Li²⁺ in a spherical cavity with a Robin wall: local-energy bounds

In atomic units, H = −½∇² − 3/r acts in the 3D continuum region r < 4, with ∂ψ/∂r = −ψ at r = 4. Bound E, the lowest level with ℓ = 2, from both sides. Levels are counted within that sector.

Bounds are rounded outwards (lower ones down, upper ones up). Gaps come from the printed numbers.

Put r = 4x and write the radial function as r² f(x). On 0 < x < 1,
  Hf = [−x f″ − 6f′ − 24f]/(32x).
The boundary condition is f′(1) = −6f(1). If f > 0 inside, E lies between the extremes of the local energy e = Hf/f (Barta). For e to stay finite, f needs f′(0) = −4f(0) (the cusp).

For f = a₀ + a₁x + a₂x² that means 4a₀ + a₁ = 0 and 6a₀ + 7a₁ + 8a₂ = 0, so f = 4 − 16x + 11x². It has a zero between 0 and 1/2, since f(1/2) = −5/4, and gives no bound.

Degree 5 allows:
  f = 60 − 240x + 448x² − 459x³ + 245x⁴ − 53x⁵,
  f′ = −240 + 896x − 1377x² + 980x³ − 265x⁴,
  f″ = 896 − 2754x + 2940x² − 1060x³,
  32x·Hf = −512x + 264x² + 2196x³ − 3230x⁴ + 1272x⁵,
  e = (−256 + 132x + 1098x² − 1615x³ + 636x⁴)/(960 − 3840x + 7168x² − 7344x³ + 3920x⁴ − 848x⁵).
Expand both polynomials in x^j(1 − x)^(5 − j):
j | numerator | denominator | ratio
0 | −256 | 960 | −0.27
1 | −1148 | 960 | −1.20
2 | −934 | 1408 | −0.66
3 | −89 | 720 | −0.12
4 | −52 | 176 | −0.30
5 | −5 | 16 | −0.31
The denominators are positive, so f has no other zero and e is a weighted mean of the ratios. Rows 1 and 3 prove −1.20 ≤ E ≤ −0.12. Subdivision sharpens that to −0.60 ≤ E ≤ −0.26, with e least near x = 0.43.

Degree 7 does better:
  f = 87 − 348x + 680x² − 853x³ + 735x⁴ − 424x⁵ + 147x⁶ − 23x⁷,
  f′ = −348 + 1360x − 2559x² + 2940x³ − 2120x⁴ + 882x⁵ − 161x⁶,
  f″ = 1360 − 5118x + 8820x² − 8480x³ + 4410x⁴ − 966x⁵,
  32x·Hf = −1168x + 4152x² − 5988x³ + 3560x⁴ + 474x⁵ − 1596x⁶ + 552x⁷,
  e = (−584 + 2076x − 2994x² + 1780x³ + 237x⁴ − 798x⁵ + 276x⁶)/(1392 − 5568x + 10880x² − 13648x³ + 11760x⁴ − 6784x⁵ + 2352x⁶ − 368x⁷).
Expand both polynomials in x^j(1 − x)^(7 − j):
j | numerator | denominator | ratio
0 | −584 | 1392 | −0.4195
1 | −2012 | 4176 | −0.4818
2 | −2802 | 6704 | −0.4180
3 | −2490 | 5952 | −0.4183
4 | −1503 | 3328 | −0.4516
5 | −471 | 1120 | −0.4205
6 | −91 | 208 | −0.4375
7 | −7 | 16 | −0.4375
Rows 1 and 2, rounded outwards, prove −0.4819 ≤ E ≤ −0.4179. Subdivision sharpens that to −0.4424 ≤ E ≤ −0.4195, with e least near x = 0.26.

The next level in the sector is Δ ≈ 0.908 higher. Polynomials fitted to flatten e about a numerical solution's energy, checked exactly, give:
degree | lower | upper | gap/Δ | seconds
4 | −0.79 | 0.00 | 0.87 | 0.009
6 | −0.453 | −0.415 | 0.042 | 0.009
8 | −0.43479 | −0.43411 | 7.5e-4 | 0.01
10 | −0.4344602 | −0.4344526 | 8.4e-6 | 0.02
13 | −0.4344564571 | −0.4344564527 | 4.8e-9 | 0.03

At E ≈ −0.4345 the eigenfunction's series begins 1 − 4x + 7.85x² − 10.2x³ + 9.81x⁴ − 7.54x⁵, and f/87 begins 1 − 4x + 7.82x² − 9.80x³ + 8.45x⁴ − 4.87x⁵. The printed f of degree 7 has ⟨r⟩ ≈ 2.636, against 2.634 for the eigenfunction (both uncertified). Its bounds are 0.025 Δ apart, while its mean energy is only 4.1e-6 Δ above E (from unrounded values).

Local-energy bounds on the lowest level at four values of ℓ:
ℓ | lower | upper
0 | −4.50001 | −4.50000
1 | −1.12730 | −1.12729
2 | −0.43446 | −0.43445
3 | 0.02989 | 0.02990
So E lies above the lowest levels of ℓ = 0 and 1, and below every level of ℓ = 3.